Which operators carry a lower bound: two C–O π bonds of Cr(CO)₆

Cr(CO)₆, octahedral at the metal. Bond lengths in Å: C4–O5 1.15. We keep 4 electrons in 6 localized RHF/6-31G orbitals, and freeze the other 104. Filled in the mean field: 1 = πx(C4–O5), 2 = πy(C4–O5). Empty: 3 = πx*(C4–O5), 4 = πy*(C4–O5), 5 = outer px(O5), 6 = outer py(O5). Outer orbitals lie beyond the valence shells.

Let a_p and b_p remove an up and a down electron from orbital p, and E_pq = a_p†a_q + b_p†b_q. Then H = Σ h_pq E_pq + ½ Σ (pq|rs) (E_pq E_rs − δ_qr E_ps) is defined by these rounded integrals, with h_pq = h_qp and (pq|rs) = (qp|rs) = (rs|pq). Any others are set to zero. That can drop small repulsion integrals, apart from their mean field, which we add to h. With that and the rounding, this H is only a model of the active space. Energies are in millihartree.
h11 = −2424, h22 = −2424, h33 = −1609, h44 = −1609, h55 = −878, h66 = −878, h13 = 324, h15 = 348, h24 = 324, h26 = 348, h35 = −223, h46 = −223
(11|11) = 638, (11|22) = 583, (11|33) = 495, (11|44) = 464, (11|55) = 559, (11|66) = 517, (22|22) = 638, (22|33) = 464, (22|44) = 495, (22|55) = 517, (22|66) = 559, (33|33) = 534, (33|44) = 491, (33|55) = 409, (33|66) = 389, (44|44) = 534, (44|55) = 389, (44|66) = 409, (55|55) = 542, (55|66) = 491, (66|66) = 542
(12|12) = 27, (13|13) = 135, (14|14) = 13, (15|15) = 103, (16|16) = 12, (23|23) = 13, (24|24) = 135, (25|25) = 12, (26|26) = 103, (34|34) = 21, (35|35) = 57, (36|36) = 5, (45|45) = 5, (46|46) = 57, (56|56) = 25
(11|13) = −123, (11|15) = −124, (11|24) = −105, (11|26) = −114, (11|35) = 104, (11|46) = 93, (22|13) = −105, (22|15) = −114, (22|24) = −123, (22|26) = −124, (22|35) = 93, (22|46) = 104, (33|13) = 21, (33|15) = −81, (33|24) = 14, (33|26) = −74, (33|35) = 32, (33|46) = 31, (44|13) = 14, (44|15) = −74, (44|24) = 21, (44|26) = −81, (44|35) = 31, (44|46) = 32, (55|13) = −134, (55|15) = −96, (55|24) = −116, (55|26) = −94, (55|35) = 95, (55|46) = 86, (66|13) = −116, (66|15) = −94, (66|24) = −134, (66|26) = −96, (66|35) = 86, (66|46) = 95
(12|14) = −9, (12|16) = −5, (12|23) = −9, (12|25) = −5, (12|34) = 16, (12|36) = 6, (12|45) = 6, (12|56) = 21, (13|15) = 61, (13|24) = 110, (13|26) = 51, (13|35) = −70, (13|46) = −59, (14|16) = 5, (14|23) = 13, (14|25) = 5, (14|34) = 4, (14|36) = −5, (14|45) = −5, (14|56) = −9, (15|24) = 51, (15|26) = 79, (15|35) = −65, (15|46) = −52, (16|23) = 5, (16|25) = 12, (16|34) = −4, (16|36) = −6, (16|45) = −6, (23|25) = 5, (23|34) = 4, (23|36) = −5, (23|45) = −5, (23|56) = −9, (24|26) = 61, (24|35) = −59, (24|46) = −70, (25|34) = −4, (25|36) = −6, (25|45) = −6, (26|35) = −52, (26|46) = −65, (34|56) = 10, (35|46) = 46, (36|45) = 5, (36|56) = 4, (45|56) = 4

E₀ is the lowest energy of this finite-basis H for 4 electrons with total spin 0. ⟨H⟩ is linear in the moments γ_pq = ⟨E_pq⟩ and Γ(pq|rs) = ⟨E_pq E_rs⟩ − δ_qr γ_ps, the spin-free one- and two-electron reduced density matrices (RDMs). As H is real, we can take the state to be real, with γ_pq = γ_qp and Γ(pq|rs) = Γ(rs|pq) = Γ(qp|sr). Minimizing ⟨H⟩ over all values of the moments that meet a chosen set of necessary conditions is a semidefinite program, and gives a lower bound (the variational 2-RDM method, or bootstrap).

Our operators are the excitations E_pq, the triplet excitations M_pq = √6 b_p†a_q, the singlet pairs S_pq = b_q a_p + b_p a_q, the triplet pairs T_pq = √6 a_q a_p, the hole pairs S† and T†, and c_p = √2 a_p and c†. The square roots only clear fractions. Averaging a state over all directions of its spin leaves γ and Γ unchanged, so we always do so, for trial states too. Then γ and Γ determine the averages of our operators' products. Normal ordering gives
⟨E_pq†E_rs⟩ = δ_pr γ_qs + Γ(qp|rs)
⟨M_pq†M_rs⟩ = 3δ_pr γ_qs − Γ(qp|rs) − 2Γ(qs|rp)
⟨S_pq†S_rs⟩ = Γ(pr|qs) + Γ(ps|qr)
⟨T_pq†T_rs⟩ = Γ(pr|qs) − Γ(ps|qr)
For holes, add 2δ_pq w_rs + 2δ_rs w_pq − δ_ps w_rq − δ_rq w_ps to each Γ(pq|rs), where w = δ − γ.

The N-representability conditions that we impose are:
- Sum rules, two for the number of electrons and one for the total spin: Σ γ_pp = 4, Σ_r Γ(pq|rr) = 3γ_pq and Σ_r Γ(pr|rq) = 0.
- Box bounds: 0 ≤ γ_pp ≤ 2, 0 ≤ Γ(pp|qq) ≤ 4, and any other γ is within ±1 and Γ within ±2.
- ⟨A†A⟩ ≥ 0 for each single operator A above.
- The square O†O has ⟨O†O⟩ ≥ 0 for every real combination O of the operators in a chosen basis, so that their moment matrix ⟨A†B⟩ is positive semidefinite. It has a block for each type of operator, and the constant 1 counts as type E. Complete blocks give the P (S, T), Q (S†, T†) and G (E, M) conditions.

This H is small enough to diagonalize, so we do that first. To make a trial state, we take the main kets of the exact lowest state, and optimize and round their amplitudes. This trial state, which we don't normalize, gives an upper bound. In its kets, pq creates the singlet pair a_p†b_q† + a_q†b_p†, and pp creates a_p†b_p†.
ψ = 200|11 22⟩ − 21|11 44⟩ − 21|22 33⟩ − 12|13 24⟩ − 6|11 66⟩ − 6|22 55⟩ + 5|11 24⟩ − 5|11 46⟩ + 5|13 22⟩ − 5|22 35⟩ + 4|13 44⟩ − 4|15 26⟩ + 4|24 33⟩ − 3|11 26⟩ + 3|12 34⟩ − 3|13 26⟩ − 3|15 22⟩ − 3|15 24⟩ + 3|33 44⟩ − 2|11 33⟩ − 2|22 44⟩ + |33 46⟩ + |35 44⟩ + |35 46⟩
Its energy is U ≈ −6223.280, and its correlation energy, counted from its first ket, is 81. The orbitals hold 1.95, 1.95, 0.05, 0.05, 0.01 and 0.01 electrons, each rounded separately. By the gap we mean U minus the lower bound, and by a gain or loss a rise or fall of the lower bound. We also use E₀ to judge our progress and decide when to stop.

We start with all 157 operators in the basis. The bound is then −6227.47, and the gap is 4.19. Adding the T1 and T2 conditions as well, ⟨O†O + OO†⟩ ≥ 0 for every cubic O, would leave 1.768. The question is which of our operators the bound needs, if we let the gap grow to a limit of about 25. Choices are made before rounding, and ties or very near ties are broken arbitrarily. Gains, losses and computed bounds follow from the rounded gaps, so a very small gain or loss shows as zero. Moments, matrix entries, weights and other diagnostics are each rounded from unrounded values, so they can disagree in the last digits, or show as zero when small. Numbers are computed in floating point unless they are called proved. Proved bounds are rounded outwards, and the windows between them come from the printed numbers, as do percentages. By the minimizer we mean the optimal moments, taken near their analytic centre if they aren't unique.

Leaving aside the smallest blocks:
block | operators | gap without it | gap with no other block
E | 37 | 220.8 | 54.5
M | 36 | 5.40 | 786
S | 21 | 7.15 | 6955
S† | 21 | 5.10 | 7800
T | 15 | 5.85 | 14477
T† | 15 | 4.19 | 14487

The dual solution is a certificate: it writes ⟨H⟩ as the bound plus nonnegative terms, such as weighted squares. A term's slack is its value in ψ, so the slacks add up to the gap and show where the bound, or ψ, falls short. In a tight certificate, an operator's square can therefore have a large weight only if the operator nearly annihilates ψ. A certificate's split into squares isn't unique, so squares that we quote in different places can come from different splits.

These are some of the certificate's main squares:
weight | operator | slack
489 | E26 + 0.57 E15 + 0.21 E24 − 0.1 E46 + … | 0.71
332 | E15 + 0.28 E13 − 0.12 E24 − 0.09 E35 + … | 0.29
203 | E13 + 0.69 E24 + 0.44 E33 + 0.38 E44 + … | 0.95
106 | E24 + 0.46 E44 + 0.3 E22 − 0.7 + … | 0.23
34 | E56 + 0.92 E12 + 0.8 E34 − 0.77 E65 + … | 0.09
34 | S44 + 0.48 S33 + 0.26 S24 + 0.22 S26 + … | 0.06
24 | M13 + M24 − 0.34 M33 − 0.34 M44 + … | 0.16
21 | S11† + 0.99 S22† − 0.28 S13† − 0.27 S24† + … | 0.11
Since E26 takes an electron from the nearly empty outer py(O5), it nearly annihilates ψ, and its square averages to only 0.0086 there.
Since E15 takes an electron from the nearly empty outer px(O5), it nearly annihilates ψ, and its square averages to only 0.0086 there.
The sum E22 + E44 counts the electrons in πy(C4–O5) and πy*(C4–O5) together, and that number fluctuates much less than its parts: its variance is 0.0083 in ψ, against 0.066 for E44 alone.

We first remove the whole of blocks T†, c and c†, which leaves a gap of 4.19. We then try removing each operator in turn, and drop E54, E55, E63, M11, M12, M14, M16, M21, M22, M23, M25, M32, M34, M35, M36, M41, M43, M45, M46, M52, M53, M54, M55, M56, M61, M63, M64, M65, M66, S12†, S14†, S15†, S16†, S23†, S25†, S26†, S34†, S36†, S45† and S56†, which add little. That leaves a gap of 4.30. From here we remove one operator at a time. Removing an operator is like adding an infinite ε to its diagonal entry in the moment matrix. As ε grows, the bound falls at the rate Z, the operator's diagonal entry in the certificate's Gram matrix. But Z shrinks as other operators take over, at first over the range r = −Z/(dZ/dε). So Zr is a rough guide to the loss. It is usually too low, and far too low if the others can't take over fully. One extra solve gives Z and r for every operator, from the interior-point solver's Hessian on the central path at a barrier weight of gap/200. The first time, we try every removal by solving again. After that we try the four with the least Zr, five at random, and those that lost least when last tried. We take the one that loses least, and the tables show it with a random sample of the others that we tried.

Next we remove these, with the gap after each: E11 → 4.32; E61 → 4.34; E52 → 4.35; S26 → 4.39; T23 → 4.44; E45 → 4.48; S24† → 4.55.

With 83 operators left, the gap is 4.55. We try 13 removals, and show 8.
operator | Z | r | Zr | loss
E22 | 18 | 0.0058 | 0.10 | 0.13
E32 | 0.071 | 0.88 | 0.062 | 0.17
E51 | 3.3 | 1.9 | 6.3 | 11.45
S15 | 19 | 0.0021 | 0.040 | 132.1
S33 | 51 | 0.022 | 1.1 | 6.56
S55 | 132 | 0.0078 | 1.0 | 40.1
S66† | 0.033 | 2.2 | 0.073 | 0.10
T14 | 1.6 | 0.046 | 0.074 | 0.07
We remove T14, which takes a triplet pair from πx(C4–O5) and πy*(C4–O5).
The new minimizer has Γ(34|43) = 0.000 (−0.005 in ψ; coefficient 21 in ⟨H⟩, counting every term with this moment) and Γ(13|46) = 0.0022 (−0.0010 in ψ; coefficient −118 in ⟨H⟩). For A = T36, B = T45, C = T34 and D = T14,
⟨A†A⟩ = Γ(33|66) − Γ(36|63) = 0.0015
⟨A†B⟩ = Γ(34|65) − Γ(35|64) = −0.00090, ⟨B†B⟩ = Γ(44|55) − Γ(45|54) = 0.0019
⟨A†C⟩ = Γ(33|46) − Γ(34|63) = 0.0049, ⟨B†C⟩ = Γ(34|45) − Γ(35|44) = −0.0053, ⟨C†C⟩ = Γ(33|44) − Γ(34|43) = 0.0254
⟨A†D⟩ = Γ(13|46) − Γ(16|43) = 0.0031, ⟨B†D⟩ = Γ(14|45) − Γ(15|44) = −0.0024, ⟨C†D⟩ = Γ(13|44) − Γ(14|43) = −0.0291, ⟨D†D⟩ = Γ(11|44) − Γ(14|41) = 0.126
So O = A − 0.9B − 0.6C − 0.2D has ⟨O†O⟩ = −0.0018, against 0.00090 in ψ.

Next we remove S13†, which leaves a gap of 4.70.

With 81 operators left, the gap is 4.70. We try 14 removals, and show 7.
operator | Z | r | Zr | loss
M42 | 0.40 | 1.1 | 0.44 | 0.97
M51 | 0.11 | 2.2 | 0.24 | 0.32
S15 | 18 | 0.0024 | 0.043 | 132.1
S35† | 0.084 | 1.1 | 0.092 | 0.14
S46† | 0.080 | 1.1 | 0.088 | 0.13
S66† | 0.037 | 2.2 | 0.081 | 0.12
T35 | 28 | 0.0034 | 0.10 | 0.27
We remove S66†, which puts a singlet pair into outer py(O5).

Next we remove S46†, which leaves a gap of 4.93.

With 79 operators left, the gap is 4.93. We try 15 removals, and show 6.
operator | Z | r | Zr | loss
E32 | 0.078 | 0.83 | 0.065 | 0.17
E35 | 47 | 0.0048 | 0.23 | 0.46
E36 | 17 | 0.0038 | 0.065 | 20.07
E41 | 0.060 | 1.0 | 0.060 | 0.13
M44 | 2.9 | 0.051 | 0.15 | 0.16
S46 | 143 | 0.0064 | 0.92 | 17.11
We remove E41, which moves an electron from πx(C4–O5) to πy*(C4–O5).
The new minimizer has Γ(23|32) = −0.049 (−0.039 in ψ; coefficient 13 in ⟨H⟩). For A = E23, B = E14, C = E43 and D = E41,
⟨A†A⟩ = γ33 + Γ(23|32) = 0.0034
⟨A†B⟩ = Γ(14|32) = −0.0024, ⟨B†B⟩ = γ44 + Γ(14|41) = 0.005
⟨A†C⟩ = Γ(23|34) = 0.0095, ⟨B†C⟩ = Γ(14|34) = −0.001, ⟨C†C⟩ = γ33 + Γ(34|43) = 0.05
⟨A†D⟩ = Γ(14|23) = 0.081, ⟨B†D⟩ = Γ(14|14) = −0.005, ⟨C†D⟩ = γ13 + Γ(14|43) = 0.04, ⟨D†D⟩ = γ11 + Γ(14|41) = 1.89
So O = A + 0.3B − 0.1C − 0.04D has ⟨O†O⟩ = −0.0019, against 0.0018 in ψ.

Next we remove these, with the gap after each: E22 → 5.18; M33 → 5.32; E32 → 5.45.

With 75 operators left, the gap is 5.45. We try 10 removals, and show 7.
operator | Z | r | Zr | loss
E46 | 32 | 0.0075 | 0.24 | 25.8
E66 | 7.6 | 0.0084 | 0.064 | 112.1
M44 | 2.5 | 0.053 | 0.13 | 0.17
S15 | 28 | 0.0019 | 0.053 | 132.1
S25 | 68 | 0.0047 | 0.32 | 0.36
S35† | 0.11 | 1.1 | 0.12 | 0.18
T26 | 153 | 0.00062 | 0.095 | 0.89
We remove M44, which flips the spin in πy*(C4–O5).
The new minimizer has Γ(24|24) = −0.221 (−0.201 in ψ; coefficient 135 in ⟨H⟩) and Γ(24|44) = −0.014 (−0.010 in ψ; coefficient 42 in ⟨H⟩). For A = M24, B = M44, C = M42 and D = M62,
⟨A†A⟩ = 3γ44 − 2Γ(22|44) − Γ(24|42) = 0.0850
⟨A†B⟩ = −3Γ(24|44) = 0.0425, ⟨B†B⟩ = 3γ44 − 3Γ(44|44) = 0.070
⟨A†C⟩ = −3Γ(24|24) = 0.663, ⟨B†C⟩ = 3γ24 − 3Γ(24|44) = 0.141, ⟨C†C⟩ = 3γ22 − 2Γ(22|44) − Γ(24|42) = 5.75
⟨A†D⟩ = −3Γ(24|26) = 0.146, ⟨B†D⟩ = −2Γ(24|46) − Γ(26|44) = 0.00, ⟨C†D⟩ = −2Γ(22|46) − Γ(24|62) = −0.01, ⟨D†D⟩ = 3γ22 − 2Γ(22|66) − Γ(26|62) = 5.82
So O = A − 0.4B − 0.1C − 0.03D has ⟨O†O⟩ = −0.0052, against 0.0049 in ψ.

With 74 operators left, the gap is 5.62. We try 12 removals, and show 5.
operator | Z | r | Zr | loss
E36 | 18 | 0.0055 | 0.10 | 20.12
E66 | 7.2 | 0.0089 | 0.064 | 112.1
S35† | 0.10 | 1.1 | 0.11 | 0.15
T15 | 157 | 0.00064 | 0.10 | 0.95
T26 | 153 | 0.00061 | 0.093 | 1.03
We remove S35†, which puts a singlet pair into πx*(C4–O5) and outer px(O5).
The new minimizer has Γ(11|11) = 1.908 (1.925 in ψ). For A = S11†, B = S33†, C = S35† and D = S55†,
⟨A†A⟩ = 4 − 4γ11 + 2Γ(11|11) = 0.0554
⟨A†B⟩ = 2Γ(13|13) = −0.442, ⟨B†B⟩ = 4 − 4γ33 + 2Γ(33|33) = 3.85
⟨A†C⟩ = 2Γ(13|15) = −0.099, ⟨B†C⟩ = −2γ35 + 2Γ(33|35) = −0.01, ⟨C†C⟩ = 2 − γ33 − γ55 + Γ(33|55) + Γ(35|53) = 1.94
⟨A†D⟩ = 2Γ(15|15) = −0.130, ⟨B†D⟩ = 2Γ(35|35) = 0.01, ⟨C†D⟩ = −2γ35 + 2Γ(35|55) = −0.02, ⟨D†D⟩ = 4 − 4γ55 + 2Γ(55|55) = 3.98
So O = A + 0.1B + 0.05C + 0.03D has ⟨O†O⟩ = −0.0039, against 0.0051 in ψ.

With 73 operators left, the gap is 5.77. We try 20 removals, and show 6.
operator | Z | r | Zr | loss
E66 | 7.4 | 0.0089 | 0.066 | 112.1
S15 | 29 | 0.0021 | 0.061 | 132.1
S56 | 214 | 0.0060 | 1.3 | 49.2
S55† | 0.042 | 2.3 | 0.10 | 0.14
T26 | 153 | 0.00062 | 0.095 | 1.10
T46 | 27 | 0.0048 | 0.13 | 0.54
We remove S55†, which puts a singlet pair into outer px(O5). That makes S22 matter more: its loss rises from 24.2 to 47.1.
The new minimizer has Γ(11|11) = 1.907 (1.925 in ψ). For A = S11†, B = S33† and C = S55†,
⟨A†A⟩ = 4 − 4γ11 + 2Γ(11|11) = 0.0513
⟨A†B⟩ = 2Γ(13|13) = −0.442, ⟨B†B⟩ = 4 − 4γ33 + 2Γ(33|33) = 3.85
⟨A†C⟩ = 2Γ(15|15) = −0.137, ⟨B†C⟩ = 2Γ(35|35) = 0.01, ⟨C†C⟩ = 4 − 4γ55 + 2Γ(55|55) = 3.98
So O = A + 0.11B + 0.03C has ⟨O†O⟩ = −0.0039, against 0.010 in ψ.

With 72 operators left, the gap is 5.91. We try 12 removals, and show 6.
operator | Z | r | Zr | loss
E26 | 454 | 0.039 | 18 | 33.1
E33 | 37 | 0.12 | 4.4 | 26.0
E36 | 19 | 0.0053 | 0.10 | 20.13
E56 | 20 | 0.0056 | 0.11 | 0.22
E65 | 27 | 0.0056 | 0.15 | 0.31
S44 | 65 | 0.053 | 3.4 | 33.7
We remove E56, which moves an electron from outer py(O5) to outer px(O5).
The new minimizer has Γ(12|41) = −0.047 (−0.038 in ψ; coefficient −18 in ⟨H⟩) and Γ(12|43) = −0.048 (−0.039 in ψ; coefficient 32 in ⟨H⟩). For A = E12, B = E14, C = E34 and D = E56,
⟨A†A⟩ = γ22 + Γ(12|21) = 0.0589
⟨A†B⟩ = γ24 + Γ(12|41) = −0.0136, ⟨B†B⟩ = γ44 + Γ(14|41) = 0.0074
⟨A†C⟩ = Γ(12|43) = −0.0479, ⟨B†C⟩ = Γ(14|43) = 0.0068, ⟨C†C⟩ = γ44 + Γ(34|43) = 0.0446
⟨A†D⟩ = Γ(12|65) = −0.0060, ⟨B†D⟩ = Γ(14|65) = −0.0006, ⟨C†D⟩ = Γ(34|65) = −0.0002, ⟨D†D⟩ = γ66 + Γ(56|65) = 0.0068
So O = A + 0.9B + 0.9C + 0.8D has ⟨O†O⟩ = −0.0051, against 0.0066 in ψ.

With 71 operators left, the gap is 6.13. We try 13 removals, and show 7.
operator | Z | r | Zr | loss
E65 | 31 | 0.0053 | 0.16 | 0.29
E66 | 7.1 | 0.0090 | 0.064 | 112.1
M15 | 36 | 0.0066 | 0.24 | 0.25
M51 | 0.12 | 2.5 | 0.30 | 0.33
T26 | 151 | 0.00061 | 0.092 | 37.0
T35 | 30 | 0.0030 | 0.090 | 36.4
T36 | 40 | 0.0051 | 0.20 | 0.27
We remove M15, which moves an electron from outer px(O5) to πx(C4–O5) and flips its spin.
The new minimizer has Γ(13|13) = −0.221 (−0.201 in ψ; coefficient 135 in ⟨H⟩) and Γ(15|15) = −0.076 (−0.057 in ψ; coefficient 103 in ⟨H⟩). For A = M15, B = M13, C = M31 and D = M51,
⟨A†A⟩ = 3γ55 − 2Γ(11|55) − Γ(15|51) = 0.0129
⟨A†B⟩ = 3γ35 − 2Γ(11|35) − Γ(13|51) = 0.0198, ⟨B†B⟩ = 3γ33 − 2Γ(11|33) − Γ(13|31) = 0.087
⟨A†C⟩ = −3Γ(13|15) = 0.169, ⟨B†C⟩ = −3Γ(13|13) = 0.662, ⟨C†C⟩ = 3γ11 − 2Γ(11|33) − Γ(13|31) = 5.75
⟨A†D⟩ = −3Γ(15|15) = 0.227, ⟨B†D⟩ = −3Γ(13|15) = 0.169, ⟨C†D⟩ = −2Γ(11|35) − Γ(13|51) = −0.02, ⟨D†D⟩ = 3γ11 − 2Γ(11|55) − Γ(15|51) = 5.81
So O = A + 0.6B − 0.1C − 0.06D has ⟨O†O⟩ = −0.0065, against 0.0058 in ψ.

Next we remove these, with the gap after each: M51 → 6.47; M26 → 6.56; M62 → 6.62; M13 → 6.64; M24 → 6.64; M31 → 6.64; M42 → 6.64; E65 → 6.95; T36 → 7.16; T12 → 7.44.

With 60 operators left, the gap is 7.44. We try 11 removals, and show 8.
operator | Z | r | Zr | loss
E34 | 17 | 0.026 | 0.44 | 0.71
E43 | 17 | 0.022 | 0.37 | 0.59
E66 | 13 | 0.0079 | 0.10 | 112.2
S15 | 18 | 0.0040 | 0.072 | 192.2
S34 | 129 | 0.20 | 26 | 59.1
S33† | 0.25 | 1.5 | 0.38 | 0.53
T15 | 132 | 0.00089 | 0.12 | 96.5
T35 | 30 | 0.0032 | 0.10 | 56.2
We remove S33†, which puts a singlet pair into πx*(C4–O5).
The new minimizer has Γ(11|11) = 1.899 (1.925 in ψ). For A = S11† and B = S33†,
⟨A†A⟩ = 4 − 4γ11 + 2Γ(11|11) = 0.042
⟨A†B⟩ = 2Γ(13|13) = −0.469, ⟨B†B⟩ = 4 − 4γ33 + 2Γ(33|33) = 3.85
So O = A + 0.1B has ⟨O†O⟩ = −0.013, against 0.013 in ψ.

With 59 operators left, the gap is 7.97. We try 12 removals, and show 7.
operator | Z | r | Zr | loss
E31 | 14 | 2.3 | 32 | 64.1
E34 | 18 | 0.030 | 0.54 | 0.80
E43 | 16 | 0.025 | 0.40 | 0.67
S12 | 2.1 | 17 | 36 | 147.0
T26 | 125 | 0.00087 | 0.11 | 120.6
T34 | 5.0 | 0.048 | 0.24 | 0.44
T35 | 26 | 0.0039 | 0.10 | 56.2
We remove T34, which takes a triplet pair from πx*(C4–O5) and πy*(C4–O5).
The new minimizer has Γ(36|45) = 0.017 (−0.002 in ψ; coefficient 10 in ⟨H⟩), Γ(35|46) = −0.011 (0.005 in ψ; coefficient 92 in ⟨H⟩), Γ(33|44) = 0.033, Γ(34|43) = −0.006, Γ(55|66) = 0.001 and Γ(56|65) = 0.001. For O = T56 + 0.5 T34,
⟨O†O⟩ = [Γ(55|66) − Γ(56|65)] + 0.25[Γ(33|44) − Γ(34|43)] + [Γ(35|46) − Γ(36|45)] = 0.0000 + 0.0098 − 0.0280 = −0.0182, against 0.016 in ψ.

With 58 operators left, the gap is 8.41. We try 11 removals, and show 7.
operator | Z | r | Zr | loss
E34 | 18 | 0.036 | 0.65 | 0.80
E42 | 14 | 2.6 | 36 | 66.4
S45 | 169 | 0.010 | 1.7 | 61.4
S11† | 4.0 | 0.087 | 0.35 | 0.88
T35 | 22 | 0.0042 | 0.092 | 56.2
T45 | 13 | 0.0055 | 0.072 | 4.82
T56 | 47 | 0.0024 | 0.11 | 0.48
We remove T56, which takes a triplet pair from outer px(O5) and outer py(O5).

With 57 operators left, the gap is 8.89. We try 13 removals, and show 9.
operator | Z | r | Zr | loss
E35 | 103 | 0.0077 | 0.79 | 34.2
E43 | 15 | 0.026 | 0.39 | 0.68
E66 | 8.0 | 0.013 | 0.10 | 112.2
S15 | 25 | 0.0055 | 0.14 | 192.2
S36 | 170 | 0.030 | 5.1 | 137.1
S45 | 169 | 0.0093 | 1.6 | 61.3
T24 | 38 | 0.0072 | 0.27 | 4.46
T45 | 15 | 0.0052 | 0.078 | 5.04
T46 | 16 | 0.0062 | 0.10 | 32.2
We remove E43, which moves an electron from πx*(C4–O5) to πy*(C4–O5). That makes E34 matter more: its loss rises from 0.89 to 3.48.

Next we remove these, with the gap after each: S11† → 10.42; S22† → 11.75; S44† → 11.75; T16 → 13.88.

With 52 operators left, the gap is 13.88. We try 11 removals, and show 7.
operator | Z | r | Zr | loss
E14 | 60 | 0.050 | 3.0 | 27.9
E34 | 24 | 0.11 | 2.6 | 3.90
E51 | 4.4 | 1.8 | 7.9 | 14.74
T24 | 17 | 0.013 | 0.22 | 3.95
T35 | 21 | 0.0094 | 0.20 | 56.3
T45 | 9.4 | 0.031 | 0.29 | 3.98
T46 | 8.5 | 0.011 | 0.094 | 36.0
We remove E34, which moves an electron from πy*(C4–O5) to πx*(C4–O5).

With 51 operators left, the gap is 17.78. We try 12 removals, and show 7.
operator | Z | r | Zr | loss
E42 | 16 | 2.2 | 35 | 64.2
E62 | 4.0 | 1.8 | 7.2 | 13.7
S15 | 28 | 0.011 | 0.31 | 192.2
S23 | 30 | 0.090 | 2.7 | 150.7
T25 | 22 | 0.018 | 0.40 | 5.25
T35 | 22 | 0.010 | 0.22 | 60.1
T45 | 11 | 0.029 | 0.32 | 5.25
We remove T25, which takes a triplet pair from πy(C4–O5) and outer px(O5).

Next we remove T45, which leaves a gap of 23.03.

Every removal that we try now would take the gap past our limit, so we stop. A check of all the removals shows that the cheapest, of T13, would raise it to 29.16. We end with these 49 operators, for which the bound is −6246.31 and the gap is 23.03:
Block E: all but E11, E22, E32, E34, E41, E43, E45, E52, E54, E55, E56, E61, E63 and E65
Block S: all but S26
Block T: T13, T15, T24, T26, T35, T46

Losses don't add. Two operators that can stand in for each other lose more together than the sum, and two that need each other lose less. We try a random 40 of the 805 pairs that share an orbital or a block. These are the three that lose most relative to the sum, the two that lose least, and two more at random:
A | B | without A | without B | without both
E12 | T24 | 149.1 | 10.5 | 159.2
E16 | T15 | 234.1 | 96.8 | 247.4
E26 | E35 | 216.5 | 33.4 | 418
E35 | E46 | 33.4 | 47.6 | 241.0
E35 | S33 | 33.4 | 102.3 | 257.6
S55 | S66 | 134.2 | 128.9 | 212.9
T26 | T46 | 125.2 | 36.0 | 161.3

The sum-of-squares certificate for the conditions that we chose, rounded to rational numbers and verified in exact arithmetic, proves E₀ ≥ −6246.31. These are some of its main squares:
weight | operator | slack
569 | E15 + 0.11 E13 + 0.1 E26 − 0.09 E35 + … | 0.8
525 | E26 + 0.13 E24 + 0.13 E13 − 0.12 E46 + … | 0.8
233 | E13 + 0.35 E33 − 0.3 E35 + 0.28 E24 + … | 3.0
193 | E24 + 0.34 E33 + 0.31 E44 − 0.19 E46 + … | 1.8
87 | S44 + 0.18 S24 + 0.13 S22 + 0.06 S33 + … | 0.5
65 | S33 + 0.26 S13 + 0.15 S15 + 0.14 S11 + … | 0.7
To see why S44 and S22 go together, note that S44|11 44⟩ = S22|11 22⟩. These kets have amplitudes −21 and 200 in ψ, so they cancel in S44 + 0.1 S22. Its square averages to 0.0045 in ψ, against 0.046 for S44 alone.

With the trial state, we have proved −6246.31 ≤ E₀ ≤ −6223.27, a window of 23.04, or 28% of ψ's correlation energy. Our earlier diagonalization gave E₀ ≈ −6224.96, so the lower bound is off by 21.35 and the upper by 1.69.